Weighted clusters for a compass-type model on a six-coordinated tetragonal net, K = (−1, −1)

Spins 1/2 with Pauli matrices σ = (X, Y, Z) sit on an infinite six-coordinated tetragonal net. Its 3D cell has two sites (A1, A2), and A1(1,0,0) is A1 shifted by (1,0,0) cells. Each cell's six bonds form two symmetry classes:
class 1, K₁ = −1: x-bond A1–A1(1,0,0); y-bond A2–A2(0,1,0) (making chains)
class 2, K₂ = −1: z-bonds A1–A2, A1–A2(0,1,−1), A1–A2(2,1,0), A1–A2(1,−1,−1) (making separate nets)
H = Σ K σᵞᵢσᵞⱼ counts each bond once. Here γ is the bond's own axis. Bound the ground-state energy per site, e.

Bounds are rounded outwards (lower ones down, upper ones up), and a tiny safety margin can shift even round values. Gaps and percentages come from the printed numbers.

Let k₁, k₂ be the means of ⟨σᵞσᵞ⟩ over each class. Then e = −k₁ − 2k₂. A symmetry that permutes the bonds' axes permutes X, Y and Z with them, by a rotation that includes time reversal if the permutation is odd. A site's half of its bonds splits by axis into anticommuting sums, with norms (1, 2) at A1. Their squares add, so e ≥ −√(1² + 2²) ≥ −2.2361.

Any state bounds e from above. These repeat a unit along the given cell vectors, perhaps with commuting or disjoint gates on top, so that interval arithmetic can evaluate them on the infinite lattice.
optimized unit | repeated by | e ≤
two unentangled spins | (1,0,0) (0,1,0) (0,0,1) | −2 + 10⁻⁶
two spins with 6 commuting gates exp(−iθSᶻSᶻ), one a bond, in local axes | (1,0,0) (0,1,0) (0,0,1) | −2.0620
one 14-site cluster | (2,−1,0) (1,3,0) (1,0,1) | −2.0403
one 16-site cluster joined by four 4-site gates | (3,0,1) (1,−1,−1) (0,2,0) | −2.0508

For Anderson's cluster bound, spread one cell's total couplings, −2 for k₁ and −4 for k₂, over the matching terms in a cluster, to make an operator W. Averaged over its symmetry copies, ⟨W⟩ = 2e in the ground state, so e ≥ λ/2 for its lowest eigenvalue λ. The weights can be tuned, and other terms added with weights that cancel over equivalent places, since neither changes that average. These are six of 50 clusters tried with tuned weights, each the best trade-off of bound and simplicity in its size range, except V, picked as a weaker contrast:
I, A1 with two of its six neighbours and two further sites: A1, A1(1,0,0), A1(−1,0,0), A2(1,0,0), A2(1,1,0)
II, a pentagon with two of its 20 neighbours: A1, A2, A2(0,1,0), A1(−2,0,0), A1(−1,0,0), A1(0,1,0), A1(−2,−1,0)
III, a hexagon with three of its 24 neighbours: A1, A2, A2(0,1,0), A1(0,1,0), A2(1,0,−1), A2(1,−1,−1), A1(1,0,0), A2(1,1,−1), A1(−1,0,0)
IV, a class-1 bond with six of its ten neighbours and three further sites: A1, A1(1,0,0), A2(1,1,−1), A2(1,−1,−1), A2(1,0,−1), A2(1,0,0), A2(2,1,0), A1(−1,0,0), A1(2,0,0), A2(2,0,0), A2(1,1,0)
V, a pentagon with six of its 20 neighbours: A1, A2, A2(0,1,0), A1(−2,0,0), A1(−1,0,0), A2(−1,0,0), A2(1,1,0), A1(0,1,0), A1(−2,−1,0), A2(0,−1,0), A2(0,2,0)
VI, a class-1 bond with eight of its ten neighbours and three further sites: A1, A1(1,0,0), A2(1,1,−1), A2(1,−1,−1), A2(1,0,−1), A2(1,0,0), A2(2,1,0), A1(−1,0,0), A1(2,0,0), A2, A2(3,1,0), A2(2,0,0), A2(1,1,0)

The table has certified lower bounds on e, with the number of free weights in brackets. The gap is from a row's best bound to the best trial state's energy, relative to that energy's magnitude, 2.0620.
cluster | sites | bonds by class | equal weights | tuned weights | added pair terms | added four-site terms | gap | seconds
I | 5 | 3+2 | −2.1719 | −2.1548 (1) | −2.1548 (3) | none free | 4.5% | <0.1
II | 7 | 3+4 | −2.2338 | −2.1353 (2) | −2.1353 (6) | none free | 3.6% | 0.2
III | 9 | 5+5 | −2.1206 | −2.0977 (8) | −2.0825 (57) | not run | 0.99% | 2
IV | 11 | 7+6 | −2.1253 | −2.0925 (5) | −2.0905 (36) | not run | 1.4% | 2
V | 11 | 5+6 | −2.1339 | −2.1037 (4) | −2.0953 (33) | not run | 1.6% | 3
VI | 13 | 7+8 | −2.1457 | −2.0885 (6) | −2.0876 (51) | not run | 1.2% | 32
On III, tuned weights close 39% of the gap from −2.1206 and added pair terms 26%. The 9 sites of III beat the 11 of V by 0.0128.

Number the sites of IV from 1 to 11. Each row's terms share its weight evenly.
for | terms | equal weight | mean in a ground state of that W | tuned weight
k₁ | 1–2 | −2/7 | 0.156 | −0.7
k₁ | 1–8, 2–9 | −4/7 | 0.178 | −0.6
k₁ | 3–5, 4–5 | −4/7 | 0.426 | −0.3
k₁ | 6–11, 7–10 | −4/7 | 0.237 | −0.4
k₂ | 1–4, 2–3 | −4/3 | 0.888 | −1.8
k₂ | 1–7, 2–6 | −4/3 | 0.948 | −2
k₂ | 8–11, 9–10 | −4/3 | 0.958 | −0.2
Equal weights let k₁ be 0.156 on 1–2 but 0.426 on the equivalent 3–5. Tuning gives these two terms the weights −0.70 and −0.15, and both means become 0.204 in a mixture of the tuned W's lowest states. With these rounded weights, interval Cholesky factorization proves W ≥ −4.1857, so e ≥ −2.0929. The table's −2.0925 comes from a separate certificate, with the weights tuned to seven decimals.

The best lower bound is the table's entry for III with added pair terms, whose certificate isn't printed. So −2.0825 ≤ e ≤ −2.0620, which is 0.0620 to 0.0825 below the unentangled state's −2. Diagonalizing 8 sites with periods (2,2,0) (1,−1,0) (0,1,1) gives an uncertified −2.0680.
uncertified mean | optimum of cluster III | best trial state | difference × coefficient in e
k₁ | 0.1918 | 0.1231 | 0.0687
k₂ | 0.9453 | 0.9695 | −0.0484
The last column adds up to 0.0203, which differs from cluster III's gap of 0.0205 owing to rounding.

Retuning cluster IV, without added terms, at other values of K₂ gives these bounds, beside its uncertified means:
K₂ | e ≥ | k₁ | k₂
−1.75 | −3.5493 | 0.10 | 0.98
−1.5 | −3.0582 | 0.12 | 0.98
−1.25 | −2.5713 | 0.15 | 0.97
−0.75 | −1.6335 | 0.31 | 0.88
−0.5 | −1.2413 | 0.61 | 0.64
0 | −1.0001 | 1.00 | 0.00
Used as a trial state at another K₂, the original ground state has energy e + (2k₂)(K₂ + 1), which can't be below that row's bound. Since e ≤ −2.0620, K₂ = −0.75 gives k₂ ≥ (−1.6335 + 2.0620)/0.5 ≥ 0.857 and K₂ = −1.75 gives k₂ ≤ (−3.5493 + 2.0620)/(−1.5) ≤ 0.992.